Local energies for the spin-1/2 XXZ model on a graph of six sites and eight bonds

The bonds ⟨ij⟩ are 1–2, 1–3, 2–4, 2–5, 3–5, 3–6, 4–6, 5–6. H = Σ J [Δ SᵢᶻSⱼᶻ − SᵢˣSⱼˣ − SᵢʸSⱼʸ], in the sector whose total Sᶻ is N below its maximum. Enclose the lowest eigenvalue E₀ for
  (a) N = 3; J = 4; Δ = −1/2
  (b) N = 3; J = 4; Δ = 0
  (c) N = 3; J = 4; Δ = 4

Bounds are rounded outwards (lower ones down, upper ones up). Percentages come from the rounded numbers as printed.

(a) No off-diagonal element is positive, so by Perron–Frobenius some ground state is nonnegative and has every symmetry. Up to the site permutation (1 4)(3 6), and flipping all spins, the amplitudes (with their weights) are ψ₁ on ↓↓↓↑↑↑ (4), ψ₂ on ↓↓↑↓↑↑ (2), ψ₃ on ↓↓↑↑↓↑ (4), ψ₄ on ↓↓↑↑↑↓ (4), ψ₅ on ↓↑↓↓↑↑ (4), ψ₆ on ↓↑↑↓↓↑ (2). The weight w counts the configurations that share an amplitude. H is symmetric for the squared norm Σ wψ², and ⟨H⟩ = Σ wψ(Hψ)/Σ wψ². On the amplitudes, H acts as
  (Hψ)₁ = −2ψ₁ − 2ψ₃ − 2ψ₄ − 2ψ₅
  (Hψ)₂ = −ψ₂ − 4ψ₄ − 2ψ₆
  (Hψ)₃ = −2ψ₁ − 2ψ₄ − 2ψ₅ − 2ψ₆
  (Hψ)₄ = −2ψ₁ − 2ψ₂ − 2ψ₃ − 2ψ₅ − 2ψ₆
  (Hψ)₅ = −2ψ₁ − 2ψ₃ − 2ψ₄ − ψ₅ − 2ψ₆
  (Hψ)₆ = −2ψ₂ − 4ψ₃ − 4ψ₄ − 4ψ₅ + 3ψ₆
The row sums are −8, −7, −8, −10, −9, −11, so E₀ ≥ −11 (Gershgorin).

For any positive ψ, the lowest level is a weighted average of the entry-by-entry ratios Hψ/ψ, as the overlap of ψ with that nonnegative ground state shows. So the least ratio is a lower bound (Barta), while ⟨H⟩ is an upper bound. ψ = (4, 4, 5, 5, 5, 6) gives Hψ = (−38, −36, −40, −48, −45, −50), with ratios of about −9.5, −9, −8, −9.6, −9, −8.33. The least gives E₀ ≥ −48/5 = −9.6, and ⟨H⟩ = (−608 − 288 − 800 − 960 − 900 − 600)/(64 + 32 + 100 + 100 + 100 + 72) = −1039/117 ≤ −8.8803.

ψ = (12, 12, 13, 15, 14, 16) gives Hψ = (−108, −104, −114, −134, −126, −144), with ratios of about −9, −8.67, −8.77, −8.93, −9, −9. The least gives E₀ ≥ −9, and ⟨H⟩ = (−5184 − 2496 − 5928 − 8040 − 7056 − 4608)/(576 + 288 + 676 + 900 + 784 + 512) = −4164/467 ≤ −8.9164.

ψ = (58, 55, 61, 71, 67, 76) gives Hψ = (−514, −491, −544, −634, −599, −678), with ratios of about −8.86, −8.93, −8.92, −8.93, −8.94, −8.92. The least gives E₀ ≥ −599/67 ≥ −8.9403, and ⟨H⟩ = (−119248 − 54010 − 132736 − 180056 − 160532 − 103056)/(13456 + 6050 + 14884 + 20164 + 17956 + 11552) ≤ −8.9176.

Hence −8.9403 ≤ E₀ ≤ −8.9176, a gap of 0.29% of the trial energy's depth below the best unsymmetrized configuration (at −1). Numerically (uncertified) E₀ ≈ −8.9178, so the lower bound has over 99% of the slack.

(b) Now
  (Hψ)₁ = −2ψ₁ − 2ψ₃ − 2ψ₄ − 2ψ₅
  (Hψ)₂ = −4ψ₄ − 2ψ₆
  (Hψ)₃ = −2ψ₁ − 2ψ₄ − 2ψ₅ − 2ψ₆
  (Hψ)₄ = −2ψ₁ − 2ψ₂ − 2ψ₃ − 2ψ₄ − 2ψ₅ − 2ψ₆
  (Hψ)₅ = −2ψ₁ − 2ψ₃ − 2ψ₄ − 2ψ₅ − 2ψ₆
  (Hψ)₆ = −2ψ₂ − 4ψ₃ − 4ψ₄ − 4ψ₅
The row sums are −8, −6, −8, −12, −10, −14, so E₀ ≥ −14.

ψ = (4, 3, 4, 5, 5, 6) gives Hψ = (−36, −32, −40, −54, −48, −62), with ratios of about −9, −10.67, −10, −10.8, −9.6, −10.33. The least gives E₀ ≥ −54/5 = −10.8, and ⟨H⟩ = (−576 − 192 − 640 − 1080 − 960 − 744)/(64 + 18 + 64 + 100 + 100 + 72) = −2096/209 ≤ −10.0287.

ψ = (9, 9, 10, 14, 12, 16) gives Hψ = (−90, −88, −102, −140, −122, −162), with ratios of about −10, −9.78, −10.2, −10, −10.17, −10.125. The least gives E₀ ≥ −51/5 = −10.2, and ⟨H⟩ = (−3240 − 1584 − 4080 − 7840 − 5856 − 5184)/(324 + 162 + 400 + 784 + 576 + 512) ≤ −10.0739.

ψ = (45, 44, 51, 70, 61, 81) gives Hψ = (−454, −442, −514, −704, −616, −816), with ratios of about −10.09, −10.05, −10.08, −10.06, −10.10, −10.07. The least gives E₀ ≥ −616/61 ≥ −10.0984, and ⟨H⟩ = (−81720 − 38896 − 104856 − 197120 − 150304 − 132192)/(8100 + 3872 + 10404 + 19600 + 14884 + 13122) ≤ −10.0752.

Hence −10.0984 ≤ E₀ ≤ −10.0752, a gap of 0.23% of the trial energy's depth below the best unsymmetrized configuration (at 0). Numerically E₀ ≈ −10.0753, so the lower bound has over 99% of the slack.

(c) Now
  (Hψ)₁ = −2ψ₁ − 2ψ₃ − 2ψ₄ − 2ψ₅
  (Hψ)₂ = 8ψ₂ − 4ψ₄ − 2ψ₆
  (Hψ)₃ = −2ψ₁ − 2ψ₄ − 2ψ₅ − 2ψ₆
  (Hψ)₄ = −2ψ₁ − 2ψ₂ − 2ψ₃ − 18ψ₄ − 2ψ₅ − 2ψ₆
  (Hψ)₅ = −2ψ₁ − 2ψ₃ − 2ψ₄ − 10ψ₅ − 2ψ₆
  (Hψ)₆ = −2ψ₂ − 4ψ₃ − 4ψ₄ − 4ψ₅ − 24ψ₆
The row sums are −8, 2, −8, −28, −18, −38, so E₀ ≥ −38.

ψ = (1, 1, 1, 2, 1, 5) gives Hψ = (−10, −10, −18, −54, −28, −138), with ratios −10, −10, −18, −27, −28, −27.6. The least gives E₀ ≥ −28, and ⟨H⟩ = (−40 − 20 − 72 − 432 − 112 − 1380)/(4 + 2 + 4 + 16 + 4 + 50) = −257/10 = −25.7.

ψ = (1, 2, 2, 6, 3, 16) gives Hψ = (−24, −40, −52, −156, −80, −432), with ratios of about −24, −20, −26, −26, −26.67, −27. The least gives E₀ ≥ −27, and ⟨H⟩ = (−96 − 160 − 416 − 3744 − 960 − 13824)/(4 + 8 + 16 + 144 + 36 + 512) = −80/3 ≤ −26.6666.

ψ = (4, 7, 9, 24, 13, 72) gives Hψ = (−100, −184, −226, −642, −348, −1926), with ratios of about −25, −26.29, −25.11, −26.75, −26.77, −26.75. The least gives E₀ ≥ −348/13 ≥ −26.7693, and ⟨H⟩ = (−1600 − 2576 − 8136 − 61632 − 18096 − 277344)/(64 + 98 + 324 + 2304 + 676 + 10368) ≤ −26.7011.

Hence −26.7693 ≤ E₀ ≤ −26.7011, a gap of 2.5% of the trial energy's depth below the best unsymmetrized configuration (at −24). Numerically E₀ ≈ −26.7042, so the lower bound has 95% of the slack.